The total spin of the ground state of a Heisenberg magnet on a graph of six sites and eight bonds

Site i has spin sᵢ and spin vector Sᵢ (ħ = 1). How large can the total spin of a ground state be, and how much does a larger spin cost?
  H = S₁·S₂ + 2S₂·S₃ + 2S₂·S₄ + S₂·S₅ + S₂·S₆ + 2S₃·S₆ + 2S₄·S₆ + 2S₅·S₆, with spin 1 on site 1; 2 on sites 2 and 6; 3/2 on sites 3, 4 and 5

Bounds are rounded outwards (lower ones down, upper ones up). Percentages come from the rounded numbers as printed.

First take the state with
  S₁ + S₃ + S₄ + S₅ (spin 11/2) and S₂ + S₆ (spin 4) coupled to spin 3/2 up, with scalar product −26 and ⟨S₁ᶻ⟩ = 39/55, ⟨S₂ᶻ⟩ = ⟨S₆ᶻ⟩ = −6/5, ⟨S₃ᶻ⟩ = ⟨S₄ᶻ⟩ = ⟨S₅ᶻ⟩ = 117/110
In a group of sites at its largest spin p, Sᵢ acts as sᵢ/p times the group's spin, and an inner bond gives sᵢsⱼ. The moments follow from a rule: if spins p and q are coupled to total spin S with Sᶻ = S, the first has the mean z component [S(S+1) + p(p+1) − q(q+1)]/(2S + 2). This gives ⟨H⟩ = −26/11 + 2·(−39/11) + 2·(−39/11) − 39/11 + 4 + 2·(−39/11) + 2·(−39/11) + 2·(−39/11) = −411/11 ≤ −37.3636.

Over all pairs of a group with total spin S, Σ Sᵢ·Sⱼ = [S(S+1) − Σ sᵢ(sᵢ+1)]/2. Two groups of sites whose spins add up to p and q have, at total spin S, a scalar product of at least [S(S+1) − p(p+1) − q(q+1)]/2. When a block's field μ equals one of its allowed values of S, S(S+1)/2 − μS is least there. A multiplet of spin 7/2 or more has a member with Σᵢ Sᵢᶻ ≥ 7/2. On it, write H as the sum of the left sides in
  (5/2)(−S₁ᶻ) ≥ −5/2
  (4/9)[S₂·(S₁ + S₃) − (5/2)(S₁ + S₂ + S₃)ᶻ] ≥ (4/9)[(35/4 − 6 − 35/4)/2 − 25/4] = −37/9
  (1/2)[S₂·(S₁ + S₄) − (3/2)(S₁ + S₂ + S₄)ᶻ] ≥ (1/2)[(15/4 − 6 − 35/4)/2 − 9/4] = −31/8
  (1/18)[S₂·(S₁ + S₄) − (5/2)(S₁ + S₂ + S₄)ᶻ] ≥ (1/18)[(35/4 − 6 − 35/4)/2 − 25/4] = −37/72
  (4/9)[S₆·(S₃ + S₅) − 2(S₃ + S₅ + S₆)ᶻ] ≥ (4/9)[(6 − 6 − 12)/2 − 4] = −40/9
  (5/9)[S₆·(S₄ + S₅) − 2(S₄ + S₅ + S₆)ᶻ] ≥ (5/9)[(6 − 6 − 12)/2 − 4] = −50/9
  (S₂ + S₆)·(S₃ + S₄ + S₅) − (5/2)(S₂ + S₃ + S₄ + S₅ + S₆)ᶻ ≥ (35/4 − 20 − 99/4)/2 − 25/4 = −97/4
  (5/9)[S₂·S₃ + S₂·S₆ + S₃·S₆] ≥ (5/9)(3/4 − 2·6 − 15/4)/2 = −25/6
  (4/9)[S₂·S₄ + S₂·S₆ + S₄·S₆] ≥ (4/9)(3/4 − 2·6 − 15/4)/2 = −10/3
  (9/2)Σᵢ Sᵢᶻ ≥ 63/4
The shared terms add up: −5/2 − (4/9)·(5/2) − (1/2)·(3/2) − (1/18)·(5/2) + 9/2 = 0 for S₁ᶻ; 4/9 + 1/2 + 1/18 = 1 for S₁·S₂; 4/9 + 1 + 5/9 = 2 for S₂·S₃, S₃·S₆; −(4/9)·(5/2) − (1/2)·(3/2) − (1/18)·(5/2) − 1·(5/2) + 9/2 = 0 for S₂ᶻ; −(4/9)·(5/2) − (4/9)·2 − 1·(5/2) + 9/2 = 0 for S₃ᶻ; 1/2 + 1/18 + 1 + 4/9 = 2 for S₂·S₄; −(1/2)·(3/2) − (1/18)·(5/2) − (5/9)·2 − 1·(5/2) + 9/2 = 0 for S₄ᶻ; 4/9 + 5/9 + 1 = 2 for S₅·S₆; −(4/9)·2 − (5/9)·2 − 1·(5/2) + 9/2 = 0 for S₆ᶻ, S₅ᶻ; 5/9 + 1 + 4/9 = 2 for S₄·S₆; 5/9 + 4/9 = 1 for S₂·S₆. So its energy is at least −37.

Every ground state therefore has spin at most 5/2, and reaching spin 7/2 costs at least −37 + 411/11 = 4/11 ≥ 0.3636. Numerically (uncertified) the two energies are −38.082 and −29.436, so that is 4.2% of the true cost.